Density-matrix bounds for CSO as the S–O bond stretches, (8e, 7o)

The model geometry is linear, with these bond lengths in Å: C–S 1.54; S–O 1.48. From there S–O is set to r = 1.3, 1.48, 1.8, 2.1, 2.5, 3 and 3.7 Å, the pieces moving rigidly. At each point H is the Coulomb Hamiltonian of 8 electrons in the 7 natural orbitals of a ¹A₁ CASSCF/cc-pVDZ solution, with 11 inner orbitals (7 a₁, 2 b₁, 2 b₂) kept full. This finite model is defined by its integrals in double precision, and its lower bounds say nothing about the continuum.

Orbitals at 1.48 Å (C2v labels; main atomic weights):
1 (a₁): σ(C–S, S–O); C 2s 33%, O 2p 31%, S 3p 29%
2 (b₁), 3 (b₂): mixed π; C 2p 41%, S 3p 33%
4 (a₁): nonbonding σ; C 2p 38%, C 2s 32%
5 (b₁), 6 (b₂): π*(C–S); C 2p 57%, S 3p 34%
7 (a₁): σ*(C–S, S–O); C 2p 36%, S 3s 30%

E(r) is H's lowest singlet eigenvalue, in millihartree (mEh) from −510.005 hartree. The correlation energy will mean its depth below the restricted Hartree–Fock solution of H that is reached from Φ, the closed-shell determinant of these orbitals with most weight in that state. How do the lower bounds hold up along this path, and do MP2 or coupled cluster fall below them?

Energy bounds are rounded outwards (lower ones down, upper ones up), and MP2, CCSD and CCSD(T) energies towards E. The bounds' gaps, and the percentages that follow, come from the printed numbers.

⟨H⟩ is linear in the one- and two-electron density matrices (the moments), so its minimum under conditions that every state obeys is a lower bound, here certified in interval arithmetic. The minimizing moments are called the optimum. With annihilators a, occupations n = a†a and their total N, ⟨B†B⟩ ≥ 0 for any linear combination B of monomials aa (D), a†a† (Q) or a†a (G). For aaa (T1) or a†aa (T2), the three-electron terms cancel in ⟨B†B + BB†⟩ ≥ 0. The moments are spin-invariant, and obey the sum rules ⟨X(N − 8)⟩ = ⟨XS_z⟩ = 0 for X = 1 or a†a.

Full CI gives the trial state Ψ (¹A₁), which is numerically exact, so the gaps below are the lower bounds' own slack.
r | natural occupations | weight of Φ | correlation energy | E ≤
1.3 Å | 1.99 1.93 1.93 1.93 0.08 0.08 0.06 | 0.89 | 125 | −88.239
1.48 Å | 1.99 1.92 1.92 1.92 0.09 0.09 0.08 | 0.88 | 131 | −136.687
1.8 Å | 1.97 1.92 1.92 1.89 0.12 0.09 0.09 | 0.86 | 122 | −105.181
2.1 Å | 1.98 1.96 1.94 1.94 0.07 0.07 0.03 | 0.91 | 107 | −89.663
2.5 Å | 1.98 1.97 1.94 1.94 0.07 0.07 0.03 | 0.92 | 104 | −89.282
3 Å | 1.98 1.97 1.94 1.94 0.07 0.07 0.03 | 0.92 | 104 | −90.064
3.7 Å | 1.98 1.97 1.94 1.94 0.07 0.07 0.03 | 0.92 | 103 | −90.455

Lower bounds, with each gap as a share of the correlation energy:
r | DQ | DQG | DQG+T1 | DQG+T1+T2
1.3 Å | −733 (516%) | −99.71 (9.2%) | −94.84 (5.3%) | −89.298 (0.85%)
1.48 Å | −907 (588%) | −150.05 (10%) | −144.43 (5.9%) | −137.812 (0.86%)
1.8 Å | −859 (618%) | −123.03 (15%) | −112.89 (6.3%) | −106.807 (1.3%)
2.1 Å | −617 (493%) | −98.20 (8.0%) | −94.58 (4.6%) | −90.342 (0.63%)
2.5 Å | −599 (490%) | −97.67 (8.1%) | −94.06 (4.6%) | −89.907 (0.60%)
3 Å | −596 (486%) | −98.44 (8.1%) | −94.80 (4.6%) | −90.675 (0.59%)
3.7 Å | −595 (490%) | −98.82 (8.1%) | −95.17 (4.6%) | −91.063 (0.59%)
mean seconds | 0.05 | 0.1 | 0.2 | 0.9

Next is the DQG optimum, uncertified. An eigenvalue is the least value of a condition's mean square over B with coefficients of norm 1 (– if above −10⁻⁵).
r | DQG gap | largest difference from Ψ's occupations | T1 eigenvalue | T2 eigenvalue | gap closed by T1
1.3 Å | 11.471 | 0.016 | −0.012 | −0.018 | 42%
1.48 Å | 13.363 | 0.021 | −0.015 | −0.023 | 42%
1.8 Å | 17.849 | 0.028 | −0.019 | −0.026 | 57%
2.1 Å | 8.537 | 0.014 | −0.0094 | −0.019 | 42%
2.5 Å | 8.388 | 0.014 | −0.0090 | −0.017 | 43%
3 Å | 8.376 | 0.015 | −0.0089 | −0.017 | 43%
3.7 Å | 8.365 | 0.015 | −0.0088 | −0.017 | 44%

At 1.48 Å, Ψ has the leading weights |2222000⟩ 0.883, |2112110⟩ 0.019, |2121101⟩ 0.018 (digits are occupations of that point's natural orbitals, in order). The DQG optimum violates T2, for example on orbitals 3 [mixed π] and 5, 6 [π*(C–S)]. Take B₁ = a†₅↓a₆↑a₃↓ and B₂ = a†₅↑a₆↑a₃↑ (braces are anticommutators).
rounded mean of | Ψ | DQG
{B₁†, B₁} = n₃↓(1−n₅↓)n₆↑ + (1−n₃↓)n₅↓(1−n₆↑) = n₅↓ − n₃↓n₅↓ + n₃↓n₆↑ − n₅↓n₆↑ | 0.0205 | 0.0072
{B₂†, B₂} = n₃↑(1−n₅↑)n₆↑ + (1−n₃↑)n₅↑(1−n₆↑) | 0.0090 | 0.0019
{B₁†, B₂} = −[n₆↑ + (1−n₆↑)]a†₃↓a†₅↑a₅↓a₃↑ = −a†₃↓a†₅↑a₅↓a₃↑ | −0.0029 | −0.0074
In the last column the cross term's size exceeds the Cauchy–Schwarz limit √(0.0072×0.0019) = 0.0037. For B = B₁ + B₂, ⟨B†B + BB†⟩ = 0.0072 + 0.0019 − 2×0.0074 = −0.0057, against 0.0237 in Ψ. Alone, this 2×2 block gives E ≥ −149.99, closing 0.4% of the gap.

That optimum also violates T1, for example on orbitals 2 [mixed π], 4 [nonbonding σ] and 5 [π*(C–S)]. Take B₁ = a₅↑a₄↓a₄↑ and B₂ = a₅↑a₂↓a₂↑.
rounded mean of | Ψ | DQG
{B₁†, B₁} = n₄↑n₄↓n₅↑ + (1−n₄↑)(1−n₄↓)(1−n₅↑) = 1 − n₄↑ − n₄↓ − n₅↑ + n₄↑n₄↓ + n₄↑n₅↑ + n₄↓n₅↑ | 0.0390 | 0.0399
{B₂†, B₂} = n₂↑n₂↓n₅↑ + (1−n₂↑)(1−n₂↓)(1−n₅↑) | 0.0072 | 0.0010
{B₁†, B₂} = [n₅↑ + (1−n₅↑)]a†₄↑a†₄↓a₂↓a₂↑ = a†₄↑a†₄↓a₂↓a₂↑ | 0.0106 | 0.0153
In the last column the cross term's size exceeds the Cauchy–Schwarz limit √(0.0399×0.0010) = 0.0063. For B = B₁ − 2B₂, ⟨B†B + BB†⟩ = 0.0399 + 4×0.0010 − 4×0.0153 = −0.0173, against 0.0254 in Ψ. Alone, this 2×2 block gives E ≥ −150.02, closing 0.2% of the gap.

At 1.8 Å, where the DQG gap is largest in mEh, Ψ has the leading weights |2222000⟩ 0.864, |2220200⟩ 0.026, |2112011⟩ 0.019. The DQG optimum violates T2, for example on orbitals 1 [mixed σ] and 2, 3 [π(C–S)]. Take B₁ = a†₃↓a₂↑a₁↑, B₂ = a†₂↓a₃↑a₁↑ and B₃ = a†₁↓a₃↑a₂↑.
rounded mean of | Ψ | DQG
{B₁†, B₁} = n₁↑n₂↑(1−n₃↓) + (1−n₁↑)(1−n₂↑)n₃↓ = n₃↓ + n₁↑n₂↑ − n₁↑n₃↓ − n₂↑n₃↓ | 0.0262 | 0.0322
{B₂†, B₂} = n₁↑(1−n₂↓)n₃↑ + (1−n₁↑)n₂↓(1−n₃↑) | 0.0262 | 0.0322
{B₃†, B₃} = (1−n₁↓)n₂↑n₃↑ + n₁↓(1−n₂↑)(1−n₃↑) | 0.0175 | 0.0057
{B₁†, B₂} = −[n₁↑ + (1−n₁↑)]a†₂↑a†₂↓a₃↓a₃↑ = −a†₂↑a†₂↓a₃↓a₃↑ | −0.0039 | 0.0029
{B₁†, B₃} = [n₂↑ + (1−n₂↑)]a†₁↑a†₁↓a₃↓a₃↑ = a†₁↑a†₁↓a₃↓a₃↑ | 0.0078 | 0.0140
{B₂†, B₃} = −[n₃↑ + (1−n₃↑)]a†₁↑a†₁↓a₂↓a₂↑ = −a†₁↑a†₁↓a₂↓a₂↑ | −0.0078 | −0.0140
For B = B₁ − B₂ − 2B₃, the last column gives ⟨B†B + BB†⟩ = 0.0322 + 0.0322 + 4×0.0057 − 2×0.0029 − 4×0.0140 − 4×0.0140 = −0.0306, against 0.0678 in Ψ. Alone, this 3×3 block gives E ≥ −122.65, closing 2.1% of the gap.

That optimum also violates T1, for example on orbitals 1 [mixed σ], 4 [σ(C–S, S–O)] and 6, 7 [π*(C–S)]. Take B₁ = a₇↑a₆↑a₄↓ and B₂ = a₇↑a₆↑a₁↓.
rounded mean of | Ψ | DQG
{B₁†, B₁} = n₄↓n₆↑n₇↑ + (1−n₄↓)(1−n₆↑)(1−n₇↑) = 1 − n₄↓ − n₆↑ − n₇↑ + n₄↓n₆↑ + n₄↓n₇↑ + n₆↑n₇↑ | 0.038 | 0.032
{B₂†, B₂} = n₁↓n₆↑n₇↑ + (1−n₁↓)(1−n₆↑)(1−n₇↑) | 0.013 | −0.002
{B₁†, B₂} = [n₆↑n₇↑ − (1−n₆↑)(1−n₇↑)]a†₄↓a₁↓ = −(1 − n₆↑ − n₇↑)a†₄↓a₁↓ | −0.010 | −0.017
The last column's −0.002 for B₂ is already impossible, and the cross term makes it worse. For B = B₁ + 2B₂, ⟨B†B + BB†⟩ = 0.032 − 4×0.002 − 4×0.017 = −0.044, against 0.050 in Ψ. Alone, this 2×2 block gives E ≥ −122.69, closing 1.9% of the gap.

At 3.7 Å, Ψ has the leading weights |2222000⟩ 0.919, |2211110⟩ 0.018, |2202200⟩ 0.012. The DQG optimum violates T2, for example on orbitals 1, 2 [σ(C–S)] and 7 [σ*(C–S)]. Take B₁ = a†₂↓a₇↑a₁↑ and B₂ = a†₁↓a₇↑a₁↑.
rounded mean of | Ψ | DQG
{B₁†, B₁} = n₁↑(1−n₂↓)n₇↑ + (1−n₁↑)n₂↓(1−n₇↑) = n₂↓ − n₁↑n₂↓ + n₁↑n₇↑ − n₂↓n₇↑ | 0.0085 | 0.0080
{B₂†, B₂} = n₁↑(1−n₁↓)n₇↑ + (1−n₁↑)n₁↓(1−n₇↑) | 0.0030 | 0.0008
{B₁†, B₂} = −[n₁↑n₇↑ − (1−n₁↑)(1−n₇↑)]a†₁↓a₂↓ = (1 − n₁↑ − n₇↑)a†₁↓a₂↓ | −0.0047 | −0.0053
In the last column the cross term's size exceeds the Cauchy–Schwarz limit √(0.0080×0.0008) = 0.0025. For B = B₁ + 2B₂, ⟨B†B + BB†⟩ = 0.0080 + 4×0.0008 − 4×0.0053 = −0.0100, against 0.0017 in Ψ. Alone, this 2×2 block, the better of two tried, gives E ≥ −98.47, closing 4.2% of the gap.

MP2, CCSD (iterated from the CISD amplitudes) and CCSD(T) are floating-point values for the same H, on the restricted Hartree–Fock solution that Φ relaxes to.
r | HOMO–LUMO gap (hartree) | MP2 | CCSD | CCSD(T)
1.3 Å | 0.60 | −81.3 | −83.9 | −86.36
1.48 Å | 0.55 | −129.7 | −131.2 | −134.6
1.8 Å | 0.52 | −74.8 | −99.4 | −103.87
2.1 Å | 0.60 | −79.7 | −84.8 | −88.67
2.5 Å | 0.59 | −79.3 | −84.5 | −88.35
3 Å | 0.59 | −80.2 | −85.4 | −89.14
3.7 Å | 0.59 | −80.6 | −85.8 | −89.53
All the values shown lie above the upper bounds, and so above E.

One point's lower bound and another's upper bound enclose E(3.7 Å) − E(1.48 Å), which the trial energies put at 46.232.
conditions | at least | at most | width over that
DQG | −98.82 − (−136.687) = 37.867 | −90.455 − (−150.05) = 59.595 | 47%
DQG+T1 | −95.17 − (−136.687) = 41.517 | −90.455 − (−144.43) = 53.975 | 27%
DQG+T1+T2 | −91.063 − (−136.687) = 45.624 | −90.455 − (−137.812) = 47.357 | 3.7%
DQG proves that 1.48 Å is the lowest of these points in this orbital space, whereas DQ cannot rule out 1.3 Å, 1.8 Å, 2.1 Å, 2.5 Å, 3 Å or 3.7 Å.